N-representability conditions beyond T1 and T2: 4 electrons in 5 orbitals of the cation [CH+]=C=CC with the three bonds at C3 each 8° out of plane

The cation C₄H₅⁺ (SMILES [CH+]=C=CC, with its heavy atoms numbered from the left), with the three bonds at C3 each 8° out of plane. Bond lengths in Å: C1–C2 1.22; C2–C3 1.37. We keep 4 electrons in 5 localized RHF/6-31G orbitals, and freeze the other 24. Filled in the mean field: 1 = π(C1–C2–C3), 2 = π(C1–C2). Empty: 3 = π*(C2–C3), 4 = π*(C1–C2), 5 = π*′(C1–C2).

H = Σ h_pq E_pq + ½ Σ (pq|rs)(E_pq E_rs − δ_qr E_ps), where E_pq = a_p†a_q + b_p†b_q, and a and b annihilate up and down electrons. Our bounds are for this finite model, defined by these rounded integrals, with h_pq = h_qp, (pq|rs) = (qp|rs) = (rs|pq) and all others zero. All energies are in millihartree.
h11 = −1915, h22 = −1937, h33 = −1254, h44 = −1616, h55 = −1596, h13 = −198, h14 = 14, h25 = 78, h34 = −49, h35 = −2, h45 = −1
(11|11) = 443, (11|22) = 407, (11|33) = 359, (11|44) = 429, (11|55) = 429, (22|22) = 484, (22|33) = 280, (22|44) = 455, (22|55) = 489, (33|33) = 541, (33|44) = 275, (33|55) = 311, (44|44) = 535, (44|55) = 469, (55|55) = 522
(12|12) = 16, (13|13) = 77, (14|14) = 109, (15|15) = 13, (23|23) = 3, (24|24) = 15, (25|25) = 142, (34|34) = 17, (35|35) = 4, (45|45) = 19
(11|13) = 57, (11|14) = −42, (11|25) = −46, (11|34) = −34, (22|13) = 74, (22|14) = 16, (22|25) = 9, (22|34) = −22, (33|13) = −77, (33|14) = −73, (33|25) = −69, (33|34) = −10, (44|13) = 81, (44|14) = 57, (44|25) = 46, (44|34) = −14, (55|13) = 73, (55|14) = −7, (55|25) = −19, (55|34) = −31
(12|15) = −5, (12|23) = 7, (12|24) = 3, (12|35) = −4, (12|45) = 15, (13|25) = −4, (13|34) = −21, (14|24) = −1, (14|25) = 99, (14|34) = 32, (15|23) = −4, (15|24) = 12, (15|35) = 6, (15|45) = −2, (23|24) = −1, (23|35) = −3, (23|45) = 6, (24|25) = −1, (24|35) = 4, (24|45) = 7, (25|34) = 31, (35|45) = −3

We want a narrow window on the energy E of the lowest singlet. What should we reach for if even the three-index conditions T1 and T2 aren't enough? The variational 2-RDM (two-electron reduced density matrix) lower bound, or bootstrap, is a semidefinite program. Its unknowns are the one- and two-body moments (expectation values), and it minimizes ⟨H⟩ under conditions that the true state meets. The moments that it finds, the minimizer, need not be those of any state. They can be taken real, and averaged over spin rotations. We start with the sum rules ⟨N⟩ = 4, ⟨E_pq N⟩ = 4⟨E_pq⟩ and ⟨S²⟩ = 0, and with ⟨O†O⟩ ≥ 0 for every O that removes two electrons (the P condition), adds two (Q) or moves one (G). Once we have added the three-index conditions, we set a target for the gap. At each step we try several further conditions, and keep the cheapest that meets the target, or else the cheapest that gains at least three quarters as much as the best.

For orbital 1, say, n1 = E11, m1 = 2 − n1, S1 is its spin, and z1 and d1 project on zero and double occupation. A configuration lists the number of electrons in each orbital. The upper bound comes from a trial state, here the lowest singlet eigenvector, at −5248.495. Its main configurations, with their weights rounded down, are 22000 93.0%, 11011 2.2%, 20002 1.7%, 02020 1.2%, 02200 0.64%, 12010 0.40%. Numbers are computed in floating point unless they are called proved. Proved bounds are rounded outwards. Unproved energies and gains can be off by 1 in their last digit, as we round them so that they add up. Working uses the printed numbers, an expectation value given without working uses the unrounded moments, and a 0 may be a small number rounded.

P, Q and G give −5251.703, which leaves a gap of 3.208. We show a few of the moments, rounded, in units of 10⁻⁴. We mostly pick ones that differ a lot from the trial state's, or that a test below depends on.
moment | meaning | trial state | minimizer
d5 | π*′(C1–C2) doubly occupied | 191 | 215
m2 | holes in π(C1–C2) | 637 | 759
m1m2 | holes in π(C1–C2–C3) times holes in π(C1–C2) | 293 | 470
m2n3 | holes in π(C1–C2) times electrons in π*(C2–C3) | 13 | 166
m2n5 | holes in π(C1–C2) times electrons in π*′(C1–C2) | 1005 | 1155
E52² | a pair from π(C1–C2) to π*′(C1–C2) | −2666 | −2837
E41E52 | electrons from π(C1–C2–C3) to π*(C1–C2) and from π(C1–C2) to π*′(C1–C2) | −2832 | −3030
Against the trial state, the minimizer changes the terms of H that move no electrons by +6.49. Among the others, it saves most on moving two electrons from π(C1–C2–C3) and π(C1–C2) to π*(C1–C2) and π*′(C1–C2) (−4.31), then a pair from π(C1–C2) to π*′(C1–C2) (−2.44), then a pair from π(C1–C2–C3) to π*(C1–C2) (−1.50).
With K = n3 + n4 + n5 electrons excited, ⟨K(K − 1)⟩/⟨K⟩ would be 1 for double excitations alone. It is 1.05 in the trial state and 1.26 in the minimizer, whose excitations come in larger bunches.

Erdahl's T1 condition is ⟨O†O + OO†⟩ ≥ 0 for any sum O of products of three annihilators. The three-body terms cancel. T2 is like T1, but for products of a creator followed by two annihilators. The negative eigenvalues of the whole T1 matrix, over spin orbitals, add up to −426 in those units, with most weight on products of the orbitals 114 (13%), 134 (10%), 225 (9%) and 125 (9%). Those of T2 add up to −3384, led by 3†14 (5%), 4†25 (4%), 1†12 (4%) and 1†15 (4%).

To find the numbered tests, we scan thousands of simple inequalities at the minimizer, and pick a few that it breaks, favouring short ones with a large estimated gain.

T2′ extends T2 by letting each of its two squares add its own single annihilators, on any of the same orbitals, to O.
(1) This tests the spins and occupations of π(C1–C2–C3), π(C1–C2) and π*′(C1–C2) with the T2′ operators u = E15a2, v = E12a5 and w = a2E24, writing (u,v) for ⟨u†v + vu†⟩.
(u,u) = ⟨m2 − ½ m1m2 + ½ m1n5 − ½ m2n5 − 2 S1·S5⟩ = 759 − ½(470) + ½(361) − ½(1155) − 2(66) = −5, which is already impossible
(v,v) = ⟨m2 − ½ m1m2 + ½ m1n5 − ½ m2n5 − 2 S1·S2⟩ = 759 − ½(470) + ½(361) − ½(1155) − 2(−82) = 291
(w,w) = ⟨m2 − z2 − 2 S2·S4⟩ = 759 − 233 − 2(54) = 418
(u,v) = ⟨−½ m2 + ¼ m1m2 − ¼ m1n5 + ¼ m2n5 + S1·S2 + S1·S5 − S2·S5⟩ = −½(759) + ¼(470) − ¼(361) + ¼(1155) + (−82) + 66 − (−177) = 97.5
(u,w) = ⟨E51E24⟩ = −44
(v,w) = ⟨−½ E51E24⟩ = −½(−44) = 22
For O = 6u − 2v + w, (O,O) = 36(−5) + 4(291) + 418 − 24(97.5) + 12(−44) − 4(22) = −1554, which is impossible. The trial state gives 906.

(2) X = m2 − n5, or 2 less the electrons in π(C1–C2) and π*′(C1–C2), takes integer values, so X² ≥ X.
⟨X⟩ = ⟨m2 − n5⟩ = 759 − 696 = 63
⟨X²⟩ = ⟨m2 + n5 + 2 z2 + 2 d5 − 2 m2n5⟩ = 759 + 696 + 2(233) + 2(215) − 2(1155) = 41
⟨½X(X − 1)⟩ = ½(41) − ½(63) = −11, which is impossible. The trial state gives 10.4.

Adding all of T1, which costs 875, leaves 1.769. Adding all of T2′ as well, which costs 10455, leaves 0.505.

Step 1. Together they give −5249.000, which leaves a gap of 0.505. We set a target of 0.02.
moment | meaning | trial state | minimizer
m2 | holes in π(C1–C2) | 637 | 656
n4 | electrons in π*(C1–C2) | 576 | 594
n5 | electrons in π*′(C1–C2) | 631 | 650
E52² | a pair from π(C1–C2) to π*′(C1–C2) | −2666 | −2686
E41E52 | electrons from π(C1–C2–C3) to π*(C1–C2) and from π(C1–C2) to π*′(C1–C2) | −2832 | −2903
Against the trial state, the minimizer changes the terms of H that move no electrons by +1.54. Among the others, it saves most on moving two electrons from π(C1–C2–C3) and π(C1–C2) to π*(C1–C2) and π*′(C1–C2) (−1.30).

We can ask that a few orbitals have a positive reduced density matrix, with only the electron numbers and spins that the other orbitals can complete. Its higher moments are new unknowns, shared with any other condition on those orbitals.
A condition's cost is its number of Lagrange multipliers: one for an equation or inequality, and r(r + 1)/2 for each spin block with r rows, which makes 1000 for P, Q and G. Its least eigenvalue is that of its matrix at the current minimizer, in the moments' units, with a row for each distinct product of operators. Its gain is the rise in the bound when we add it and solve again. A density matrix has a row for each allowed state. Higher moments are chosen to make the least eigenvalue as large as possible, even where kept conditions share them.
To search for good orbitals for a type and size of condition, we find its least eigenvalue on up to 20 sets, and try those where it is lowest.
condition | cost | least eigenvalue | gain
density matrix of {1,3,4} | 91 | −0.01 | 0.001
density matrix of {1,2,4,5} | 475 | −0.54 | 0.199
density matrix of {1,3,4,5} | 475 | −0.03 | 0.015
density matrix of {2,3,4,5} | 475 | −0.05 | 0.010
density matrices of all triples | 910 | −0.02 | 0.004
We keep the density matrix of {1,2,4,5}, and the gap falls to 0.306.

Step 2.
moment | meaning | trial state | minimizer
m2 | holes in π(C1–C2) | 637 | 652
n5 | electrons in π*′(C1–C2) | 631 | 644
m1m2 | holes in π(C1–C2–C3) times holes in π(C1–C2) | 293 | 312
E43 | an electron from π*(C2–C3) to π*(C1–C2) | 155 | 165
E41E52 | electrons from π(C1–C2–C3) to π*(C1–C2) and from π(C1–C2) to π*′(C1–C2) | −2832 | −2871

The Brillouin conditions are ⟨[H, E_pq]⟩ = 0, which holds in any eigenstate.
condition | cost | least eigenvalue | gain
Brillouin conditions | 10 | – | 0.025
density matrix of {1,3,4} | 91 | 0 | 0.007
density matrix of {1,2,3,4} | 475 | −0.03 | 0.222
density matrix of {1,3,4,5} | 475 | −0.03 | 0.228
density matrix of {2,3,4,5} | 475 | −0.03 | 0.080
The last addition has raised the gain of the density matrix of {1,3,4} from 0.001 to 0.007. We keep the density matrix of {1,3,4,5}, and the gap falls to 0.078.

Step 3. The unit is now 10⁻⁵.
moment | meaning | trial state | minimizer
m2 | holes in π(C1–C2) | 6371 | 6428
n5 | electrons in π*′(C1–C2) | 6312 | 6362
S3·S5 | spin correlation of π*(C2–C3) and π*′(C1–C2) | 1 | −7
E41E52 | electrons from π(C1–C2–C3) to π*(C1–C2) and from π(C1–C2) to π*′(C1–C2) | −28322 | −28425
E52E14 | electrons from π(C1–C2) to π*′(C1–C2) and from π*(C1–C2) to π(C1–C2–C3) | 6604 | 6513

condition | cost | least eigenvalue | gain
density matrix of {1,2,3} | 91 | 0.01 | 0.000
density matrix of {1,2,3,4} | 475 | −0.02 | 0.022
density matrix of {1,2,3,5} | 475 | −0.13 | 0.018
density matrix of {2,3,4,5} | 475 | −0.22 | 0.032
We keep the density matrix of {2,3,4,5}, and the gap falls to 0.046.

Step 4.
moment | meaning | trial state | minimizer
m2 | holes in π(C1–C2) | 6371 | 6412
n5 | electrons in π*′(C1–C2) | 6312 | 6348
S1·S3 | spin correlation of π(C1–C2–C3) and π*(C2–C3) | −15 | −22
E51E42 | electrons from π(C1–C2–C3) to π*′(C1–C2) and from π(C1–C2) to π*(C1–C2) | 6841 | 6924
E52E14 | electrons from π(C1–C2) to π*′(C1–C2) and from π*(C1–C2) to π(C1–C2–C3) | 6604 | 6509
Against the trial state, the minimizer changes the terms of H that move no electrons by +0.235. Among the others, it saves most on moving two electrons from π(C1–C2) and π*(C1–C2) to π(C1–C2–C3) and π*′(C1–C2) (−0.176), then two electrons from π(C1–C2–C3) and π(C1–C2) to π*(C1–C2) and π*′(C1–C2) (−0.141), then an electron from π*(C2–C3) to π*(C1–C2) (−0.103).

condition | cost | least eigenvalue | gain
density matrix of {1,2,3} | 91 | 0.01 | 0.000
density matrix of {1,2,3,4} | 475 | 0.01 | 0.012
density matrix of {1,2,3,5} | 475 | 0 | 0.006
We keep the density matrix of {1,2,3,4}, and the gap falls to 0.034.

We stop here, at our limit of four steps.

These four additions cost 1900, and fall short of the target. Leaving out each addition in turn would lose 0.450, 0.013, 0.022 and 0.012. With our additions but without T2′, the gap would be 0.131.

For the conditions that we kept, the Lagrange multipliers write H as a constant plus terms with nonnegative expectation values (a sum-of-squares certificate, too long to print). Rounding them and the trial state, checking in exact arithmetic and rounding the result outwards proves −5248.529 ≤ E ≤ −5248.495.
Evaluating the certificate in the trial state shows where the remaining gap is, rounded so as to add up: 0.027 in all of T2′, 0.004 in the density matrix of {1,2,4,5}, 0.001 in the density matrix of {1,3,4,5}, 0.001 in the density matrix of {2,3,4,5} and 0.001 in the density matrix of {1,2,3,4}. The other conditions have under 0.001 each.